Free energy of a three-state model with exclusions on the square lattice

Each site of the infinite square lattice is in one of the states a, b, c. Nearest neighbours may not form the pairs aa, bb or cc, in either order. The states have activities (1, 1, 2). Bound κ = lim Z^(1/N), where Z sums these weights on a rectangle of N sites with free boundaries. The free energy per site is −kT ln κ.

Bounds are rounded outwards (lower ones down, upper ones up), and the gaps between them come from the printed numbers.

Let λₙ and μₙ be the growth factors of Z per row on an open strip and on a cylinder, with rows of n sites. Building Z column by column instead uses a matrix S that is symmetric, because the weights are mirror symmetric. Rayleigh's principle for S, with half of a strip as trial vector, gives κ^(n−m) ≥ λₙ/λₘ for odd m < n, and tr Sⁿ gives κⁿ ≤ μₙ for even n (Calkin–Wilf).

Each growth factor is the top eigenvalue of a transfer matrix T. Rows equivalent under spatial symmetry or exchanging a with b form one class. Entry (i, j) sums the weights of all rows of class j that can follow one of class i. Rows that are forbidden, or that nothing can follow, are left out.

Strip of 1, on a, c: T = [1 2; 2 0], so λ₁ = (1 + √17)/2 ≈ 2.5616.
Strip of 2, on ab, ac: T = [1 4; 1 4], so λ₂ = 5. Closing it changes nothing, so μ₂ = λ₂.
Strip of 3, on aba, abc, aca, acb, cac: T = [1 4 2 0 4; 1 2 2 2 0; 1 4 0 0 8; 0 4 0 0 8; 1 0 4 4 0] has the characteristic factor x⁴ − x³ − 90x² − 8x + 64, so λ₃ ≈ 10.008.
Cylinder of 3, on abc alone: μ₃ = 4.
Strip of 4, on abab, abac, abca, abcb, acac, acbc, cabc: T = [1 4 0 4 8 0 4; 1 2 2 4 4 4 0; 0 2 2 0 4 4 4; 1 4 0 2 4 4 4; 1 2 2 2 8 8 0; 0 2 2 2 8 8 0; 1 0 4 4 0 0 0] has the characteristic factor x³ − 25x² + 100x − 96, so λ₄ ≈ 20.309.
Cylinder of 4, on abab, abac, acac, acbc: T = [1 8 8 0; 1 6 4 4; 1 4 8 8; 0 4 8 8] has the characteristic factor x³ − 25x² + 120x − 128, so μ₄ ≈ 19.055.
Cylinder of 6, on ababab, ababac, abacac, abacbc, abcabc, abcbac, acacac, acacbc: T = [1 12 24 0 0 12 16 0; 1 10 16 4 0 8 8 8; 1 8 12 8 0 4 8 24; 0 2 8 12 0 4 8 24; 0 0 0 0 8 0 0 0; 1 8 8 8 0 8 0 0; 1 6 12 12 0 0 16 48; 0 2 12 12 0 0 16 48] has the characteristic factor x⁴ − 113x³ + 2904x² − 19792x + 25856, so μ₆ ≈ 79.584.

Each eigenvalue lies between a Rayleigh quotient and the largest ratio (Tv)ᵢ/vᵢ of a positive vector (Collatz–Wielandt), and what follows uses those enclosures unrounded, or the exact values. The table takes the best m, and gives the least gap so far in ln κ over the estimated entropy, Δ ≈ 0.41 per site.
n | m | κ ≥ | κ ≤ | gap/Δ | time
2 | 1 | 1.9519 | 2.2361 | 33% | <0.01 s
3 | 1 | 1.9766 | – | 30% | <0.01 s
4 | 3 | 2.0291 | 2.0894 | 7.1% | <0.01 s
5 | 3 | 2.0375 | – | 6.1% | <0.01 s
6 | 5 | 2.0563 | 2.0740 | 2.1% | <0.01 s
7 | 5 | 2.0594 | – | 1.7% | <0.01 s
8 | 7 | 2.0661 | 2.0716 | 0.65% | 0.05 s
9 | 7 | 2.0672 | – | 0.52% | 0.06 s
10 | 9 | 2.0694 | 2.0712 | 0.21% | 0.8 s
11 | 9 | 2.0698 | – | 0.16% | 1 s
12 | 11 | 2.07052 | 2.07105 | 0.062% | 13 s

Parity matters here: μ₃^(1/3) = 1.587 is below κ.

Altogether 0.72779 ≤ ln κ ≤ 0.72806. With all weights raised to the powers 1 ∓ 0.05, μ₁₂ gives κ ≤ 2.03833 and κ ≤ 2.10442. As ln κ is convex in that power, chords to κ ≥ 2.07052 bound its slope, the mean log weight per site: 0.313 ≤ ⟨ln w⟩ ≤ 0.325. So the entropy has 0.402 ≤ ln κ − ⟨ln w⟩ ≤ 0.416.